Zero-range trimers of two identical ¹³³Cs bosons and one ²³Na atom

Two identical ¹³³Cs bosons and one ²³Na atom are at rest in the continuum, with orbital angular momentum L = 0. Units are such that ħ²/2m = 23/133 and 1. The ¹³³Cs–²³Na and ¹³³Cs–¹³³Cs pairs have zero-range s-wave forces, which act only while the third particle's wave number q is below Λ = 1. The scattering length is a₁ = −30, −100, −1000, ∞, 5000, 100 or 10 for the first, with a₂ = ∞. Enclose the trimers' energies E = −B.

Bounds and ranges are rounded outwards (lower ends down, upper ends up), with λ and each entry of Schur's maximum rounded up. Percentage excesses and successive ratios come from the printed bounds.

Counting levels. Below the dimer threshold, the number of levels under −B equals the number of eigenvalues above 1 of the Skorniakov–Ter-Martirosian kernel K(q, q′) on 0 < q < Λ (Birman–Schwinger). With k = ħ²/2m, a pair ij and its spectator l have kinetic energy κp² + νq², where κ = kᵢ + kⱼ and ν = kₗ + kᵢkⱼ/κ, and d(q) is the pair's inverse scattering amplitude. Passing a particle k from a pair κ to a pair κ′ contributes w/(π sin φ) times the Legendre function Q₀(z) = artanh(1/z), where sin φ = k/√(κκ′) and w counts the exchanges:
¹³³Cs–²³Na has κ = 156/133 and ν ≈ 0.3204, so d₁(q) = √(0.2731q² + (133/156)B) − 1/a₁;
¹³³Cs–¹³³Cs has κ = 46/133 and ν ≈ 1.086, so d₂(q) = √((289/92)q² + (133/46)B) − 1/a₂;
w = 1 and sin φ ≈ 0.8526 give K₁₁ ≈ 0.3734 Q₀[((156/133)q² + (156/133)q′² + B)/(2qq′)]/√(d₁(q) d₁(q′));
w = √2 and sin φ ≈ 0.2715 give K₁₂ ≈ 1.658 Q₀[((46/133)q² + (156/133)q′² + B)/((46/133)qq′)]/√(d₁(q) d₂(q′)).
K is symmetric, and its other blocks vanish. These decimals are rounded, and everything is calculated from the unrounded κ, ν and sin φ.

Scale invariance. At B = 1/a = 0 and without the cut-off, each block multiplies q^(is − 1/2) by 2w sinh(φs)/[s sin 2φ cosh(πs/2)], with q measured in units of √κ. At s = 0 these form the matrix [2.2912, 1.4881; 1.4881, 0], whose top eigenvalue is at most λ = 3.024. It falls to 1 at s₀ ∈ [1.24374, 1.24375], so when every a is infinite there is an Efimov tower, with energy ratios tending to exp(2π/s₀) ≈ 156.3. Since Q₀ is positive and falls as B grows, Schur's test rules out levels below −B if d(q) ≥ λq√(ν/κ) for all q < Λ. Take a₁ = ∞. The worst q is Λ, so B ≤ max of κ(λΛ√(ν/κ) + 1/a)² − νΛ², that is of 2.61 and 8.85.

Sharper tests. A trace of K² or K⁴ below 1 also excludes levels. For two-sided bounds, K is interpolated at n Gauss points on each of about 8 panels (more at shallower depths). Analyticity bounds the error in the Hilbert–Schmidt norm by a δ ∝ 3⁻ⁿ, and no eigenvalue moves by more. For the lowest level:
test | B ≥ | B ≤ | its excess over the best lower bound | time
Schur's test | – | 8.85 | 19061% | <0.01 s
tr K² < 1 | – | 0.0524 | 13% | 0.1 s
tr K⁴ < 1 | – | 0.046337 | 0.32% | 0.1 s
n = 7, δ ≈ 0.054 | 0.037 | 0.058 | 26% | 0.1 s
n = 10, δ ≈ 0.0020 | 0.0458 | 0.0470 | 1.8% | 0.2 s
n = 14, δ ≈ 2.5×10⁻⁵ | 0.046183 | 0.046193 | 0.011% | 0.2 s
n = 19, δ ≈ 1.0×10⁻⁷ | 0.04618778 | 0.04618790 | 0.00026% | 0.4 s
At that level K's largest eigenvalues in size are about 1.000, −0.234, 0.180, 0.043 and −0.024; all but the 1 are slack in the traces. The leading eigenvector is 81% ¹³³Cs–²³Na and 19% ¹³³Cs–¹³³Cs. As the depth below threshold shrinks, the three highest eigenvalues rise (uncertified; the trace runs over all, unrounded):
depth | first | second | third | tr K²
5 | 0.0240 | 9.6×10⁻⁵ | 7.6×10⁻⁷ | 0.0006029
0.5 | 0.2806 | 0.0148 | 0.00130 | 0.08324
0.05 | 0.9743 | 0.1709 | 0.0396 | 1.032
0.005 | 1.622 | 0.5127 | 0.1740 | 3.082
0.0005 | 2.046 | 0.9036 | 0.3865 | 5.465
5×10⁻⁶ | 2.491 | 1.561 | 0.8893 | 10.35
5×10⁻⁸ | 2.696 | 2.000 | 1.348 | 15.24

The spectrum, with n = 19 (14 for the last column) and up to five levels. Depths are measured from the threshold.
a₁ | threshold B | depths of the levels | any other is shallower than
−30 | 0 | [0.03527, 0.03528] | 3×10⁻¹⁰
−100 | 0 | [0.04275, 0.04276]; [5.856×10⁻⁵, 5.857×10⁻⁵] | 3×10⁻¹⁰
−1000 | 0 | [0.04583, 0.04584]; [0.0002480, 0.0002481]; [1.708×10⁻⁷, 1.710×10⁻⁷] | 3×10⁻¹⁰
∞ | 0 | [0.046187, 0.046188]; [0.00027705, 0.00027706]; [1.7717×10⁻⁶, 1.7719×10⁻⁶]; [1.1335×10⁻⁸, 1.1336×10⁻⁸] | 3×10⁻¹⁰
5000 | 4.692×10⁻⁸ | [0.04625, 0.04626]; [0.0002830, 0.0002831]; [2.242×10⁻⁶, 2.243×10⁻⁶]; [3.888×10⁻⁸, 3.889×10⁻⁸] | 3×10⁻¹⁰
100 | 0.0001173 | [0.04964, 0.04965]; [0.0005422, 0.0005423]; [6.457×10⁻⁶, 6.458×10⁻⁶] | 1×10⁻⁸
10 | 0.01173 | [0.07665, 0.07666]; [0.0009976, 0.0009977] | 1×10⁻⁶
At a = ∞ successive ratios lie in [166.7, 166.8], [156.3, 156.4] and [156.2, 156.4], against the limit of about 156.3.